The equation of state of the site-dependent Hubbard model on the chain

Spin-½ electrons move on an infinite one-dimensional lattice with sites A and B in each cell. Each cell's bonds, with the far end's cell offset in brackets, are A–B, B–A(1). Each site has two bonds.

  H = −Σ_bonds t T_ij + Σ_sites U d_i,

with T_ij = Σ_σ (c†_iσ c_jσ + h.c.), n_i = n_i↑ + n_i↓ and d_i = n_i↑ n_i↓. Here t = 1; U = 2 on A; U = 0 on B. Let e(n) be the ground-state energy per site at n electrons per site. What do bounds on it prove about the chemical potential, the charge gap at n = 3/2 and phase separation?

Bounds are rounded outwards (lower ones down, upper ones up), and the lines' intercepts down; a tiny safety margin can shift even round values. Percentages come from the printed numbers.

Lower bounds come from Anderson's argument. In a symmetry-averaged state equivalent terms have equal means, so one cell of H − μ Σ n_i has the same mean as any cluster operator h with the same total coefficient for each type of term. That mean is at least the lowest level of h over all particle numbers. The coefficients are optimized on the sites A0 B0 A1 B1, and then on A0 B0 A1 B1 A2 B2 A3, there with T_ij and S_i·S_j allowed on further pairs (S_i the spin at i), in 1 s a point. Sites are named by position, so B1 is site B of cell 1. Upper bounds are from matrix-product states of bond dimension up to 56. The gap between the two is given relative to the energy that the upper bound gains over uncorrelated sites, filled at random so as to minimize just the on-site terms.

At n = 3/2, with sites numbered from 1 as listed, the coefficients on four sites, at μ = 2.63, round to
  h = −0.25 T_12 − T_23 − 0.75 T_34 − 0.26 d_1 + 2.26 d_3 + 0.1 n_1 − 2.73 n_3 − 1.68 n_2 − 0.95 n_4.
With 0, 1, 2, … electrons the lowest levels are about 0.00, −3.50, −6.25, −7.51, −8.76, −8.964, −8.960, −8.954, −8.52. The proved minimum gives e ≥ [−8.9645 + 2.63 × 3]/2 ≥ −0.5373. A separate certificate, not shown, has less rounded coefficients, and its own minimum over all particle numbers gives −0.5349.

The table's other lower bounds, including all those on 7 sites, come from separate certificates that are not shown. Unless stated otherwise, what follows uses the better lower bound in each row. Each certificate holds at every density, as a line of slope μ below e(n).
n | lower bound, 4 sites | lower bound, 7 sites | upper bound | uncorrelated sites | gap | the better bound's line
1/4 | −0.5001 | −0.4905 | −0.4774 | 0 | 2.7% | −0.0143 − 1.905n
1/2 | −0.9562 | −0.8813 | −0.8574 | 0 | 2.8% | −0.2113 − 1.34n
3/4 | −1.1586 | −1.1100 | −1.0798 | 0 | 2.8% | −0.6953 − 0.553n
1 | −1.2470 | −1.1535 | −1.1339 | 0 | 1.7% | −1.4415 + 0.288n
5/4 | −0.9772 | −0.9244 | −0.8972 | 0 | 3.0% | −2.7157 + 1.433n
3/2 | −0.5349 | −0.4667 | −0.4481 | 0 | 4.2% | −4.0592 + 2.395n
7/4 | 0.1909 | 0.2068 | 0.2184 | 0.5000 | 4.1% | −5.1815 + 3.079n
Exactly, e(0) = 0 and e(2) = 1.

Since e is convex, its slopes on either side of n lie between those of any chords to a lower and a higher density. The best chords give:
  n = 1/4: μ ≥ (−0.4905 − 0)/0.25 ≥ −1.97 and μ ≤ (−0.8574 + 0.4905)/0.25 ≤ −1.46
  n = 1/2: μ ≥ (−0.8813 + 0.4774)/0.25 ≥ −1.62 and μ ≤ (−1.0798 + 0.8813)/0.25 ≤ −0.79
  n = 3/4: μ ≥ (−1.1100 + 0.8574)/0.25 ≥ −1.02 and μ ≤ (−1.1339 + 1.1100)/0.25 ≤ −0.09
  n = 1: μ ≥ (−1.1535 + 1.0798)/0.25 ≥ −0.30 and μ ≤ (−0.8972 + 1.1535)/0.25 ≤ 1.03
  n = 5/4: μ ≥ (−0.9244 + 1.1339)/0.25 ≥ 0.83 and μ ≤ (−0.4481 + 0.9244)/0.25 ≤ 1.91
  n = 3/2: μ ≥ (−0.4667 + 0.8972)/0.25 ≥ 1.72 and μ ≤ (0.2184 + 0.4667)/0.25 ≤ 2.75
  n = 7/4: μ ≥ (0.2068 + 0.4481)/0.25 ≥ 2.61 and μ ≤ (1 − 0.2068)/0.25 ≤ 3.18
The charge gap at n = 3/2, the jump of the slope, is at most 2.75 − 1.72 = 1.03. Chords cannot show that it is positive.

If two densities coexist, e is linear between them. That rules out these pairs, and any that enclose them:
  0 and 1/2: mixed with weights 1/2 and 1/2, they have energy at least −0.4407, but e(1/4) ≤ −0.4774;
  1/4 and 3/4: mixed with weights 1/2 and 1/2, they have energy at least −0.8003, but e(1/2) ≤ −0.8574;
  1/2 and 1: mixed with weights 1/2 and 1/2, they have energy at least −1.0174, but e(3/4) ≤ −1.0798;
  3/4 and 5/4: mixed with weights 1/2 and 1/2, they have energy at least −1.0172, but e(1) ≤ −1.1339;
  1 and 3/2: mixed with weights 1/2 and 1/2, they have energy at least −0.8101, but e(5/4) ≤ −0.8972;
  5/4 and 7/4: mixed with weights 1/2 and 1/2, they have energy at least −0.3588, but e(3/2) ≤ −0.4481;
  3/2 and 2: mixed with weights 1/2 and 1/2, they have energy at least 0.2666, but e(7/4) ≤ 0.2184.

At a given μ the density minimizes e − μn. A line a + sn and a trial value Φ of e − μn then require a + (s − μ)n ≤ Φ.
  At μ = −1 the state with n = 1/2 reaches −0.3574, so n ≥ (−0.3574 + 0.2113)/(−1.34 + 1) ≥ 0.42 and n ≤ (−0.3574 + 0.6953)/(−0.553 + 1) ≤ 0.76.
  At μ = 0 the state with n = 1 reaches −1.1339, so n ≥ (−1.1339 + 0.6953)/(−0.553) ≥ 0.79 and n ≤ (−1.1339 + 1.4415)/0.288 ≤ 1.07.
  At μ = 1 the state with n = 5/4 reaches −2.1472, so n ≥ (−2.1472 + 1.4415)/(0.288 − 1) ≥ 0.99 and n ≤ (−2.1472 + 2.7157)/(1.433 − 1) ≤ 1.32.
  At μ = 2 the state with n = 3/2 reaches −3.4481, so n ≥ (−3.4481 + 2.7157)/(1.433 − 2) ≥ 1.29 and n ≤ (−3.4481 + 4.0592)/(2.395 − 2) ≤ 1.55.